Free energy of a mixed-spin Heisenberg cluster of six sites

Quantum spins a, d of size 1/2 and b, c, e, f of size 2 have H = ΣJ S·S′ = a·c + a·d + a·e + b·c + b·d + d·f. With ħ and Boltzmann's constant 1, bound F = −T ln Z at T = 3.

Bounds are rounded outwards (lower ones down, upper ones up), and the gaps between them come from the printed numbers.

There are 2² × 5⁴ = 2500 states. With X = S(S + 1) = 3/4 and 6, the means mₙ of Hⁿ over them are m₁ = 0, m₂ = ΣJ²XX′/3 = (4×(3/4)×6 + (3/4)² + 6²)/3 = 291/16 and, with no triangles, m₃ = −ΣJ³XX′/6 = −(4×(3/4)×6 + (3/4)² + 6²)/6 = −291/32. Exact integer traces give the next ones as 985641/1280, −314127/256, 914277363/20480.

Adding angular momenta, c·(a + b) ≥ −7, d·(a + b + f) ≥ −11/4 and a·e ≥ −3/2, so H ≥ −45/4. Parallel spins give the ceiling 33/4.

Z/2500 is the mean over the spectrum of φ(x) = exp(−(1/3)x), whose derivatives alternate in sign. A Gauss, Radau or Lobatto rule replaces the spectrum by a few weighted nodes with the same first K moments. It fixes none, one or both of those two ends as nodes, and the others are the roots of an orthogonal polynomial. By Hermite's remainder it overestimates Z if it has a node at −45/4, and otherwise underestimates it.
K = 2: Radau gives (97/772) φ(−45/4) + (675/772) φ(97/60) ≈ 5.3427 + 0.5101, so F ≥ −28.773.
   Radau gives (363/460) φ(−97/44) + (97/460) φ(33/4) ≈ 1.6455 + 0.0135, so F ≤ −24.990.
K = 3: Lobatto gives 0.06343 φ(−45/4) + 0.7916 φ(−485/796) + 0.1450 φ(33/4) ≈ 2.697 + 0.970 + 0.009, so F ≥ −27.378.
   Gauss, from the roots of 16x² + 8x − 291, gives 0.47074 φ((−1 − 2√73)/4) + 0.5293 φ((−1 + 2√73)/4) ≈ 2.1252 + 0.1385, so F ≤ −25.923.
K = 4: Radau, from the roots of x² − 2.1169x − 13.957, gives 0.031012 φ(−45/4) + 0.57164 φ(−2.8245) + 0.39735 φ(4.941) ≈ 1.3187 + 1.4656 + 0.0765, so F ≥ −26.626.
   Radau, from the roots of 7760x² + 32216x − 78667, gives 0.301895 φ(−5.87661) + 0.6108 φ(1.725) + 0.08733 φ(33/4) ≈ 2.1408 + 0.3437 + 0.0056, so F ≤ −26.209.
K = 5: Lobatto, from the roots of x² + 1.472x − 11.77, gives 0.018408 φ(−45/4) + 0.41087 φ(−4.245) + 0.50337 φ(2.773) + 0.067351 φ(33/4) ≈ 0.783 + 1.691 + 0.200 + 0.004, so F ≥ −26.428.
   Gauss, from the roots of x³ + 1.5566x² − 41.560x − 19.217, gives 0.17995 φ(−7.0587) + 0.56367 φ(−0.4569) + 0.25638 φ(5.959) ≈ 1.8924 + 0.6564 + 0.0352, so F ≤ −26.320.
K = 6: Radau, from the roots of x³ − 1.75430x² − 34.5514x + 26.9929, gives 0.011387 φ(−45/4) + 0.27855 φ(−5.4677) + 0.5154 φ(0.7645) + 0.1947 φ(6.458) ≈ 0.4842 + 1.7236 + 0.3995 + 0.0226, so F ≥ −26.373.
   Radau, from the roots of x³ + 5.9925x² − 23.145x − 64.185, gives 0.1134 φ(−7.894) + 0.4704 φ(−2.055) + 0.3662 φ(3.957) + 0.04999 φ(33/4) ≈ 1.575 + 0.933 + 0.098 + 0.003, so F ≤ −26.349.

Twenty traces took 3 s. Gaps are relative to −T ln 2500 − F, which is 2.89 at the last row's midpoint.
K | F ≥ | F ≤ | gap
6 | −26.373 | −26.349 | 0.83%
7 | −26.3617 | −26.3569 | 0.17%
8 | −26.35919 | −26.35839 | 0.028%
9 | −26.35881 | −26.35867 | 0.0048%
10 | −26.358737 | −26.358719 | 0.00062%
11 | −26.3587280 | −26.3587256 | 8.3×10⁻⁵%
For the lower bound at K = 6, the bond-by-bond floor −51/4 gives −26.381, and the floor −10.60 from a certified diagonalization gives −26.370.

The susceptibility has χT = tr M²e^(−H/T)/Z, with M = ΣSᶻ. The same rules bound that trace, on the spectrum weighted by M², and it is divided by the opposite bound on Z. The mean of M² over all states is ΣX/3 = 17/2, that of M²H is (2/9)ΣJXX′ = 97/8, and higher powers of H give 5329/32, 309797/640, 18438613/2560, 240378981/10240. With K = 12:
T | F ≥ | F ≤ | χT ≥ | χT ≤
12 | −94.652 | −94.651 | 7.540 | 7.541
6 | −48.459 | −48.458 | 6.709 | 6.710
3 | −26.359 | −26.358 | 5.489 | 5.490
3/2 | −16.647 | −16.646 | 4.251 | 4.254
3/4 | −12.90 | −12.85 | 3.09 | 3.45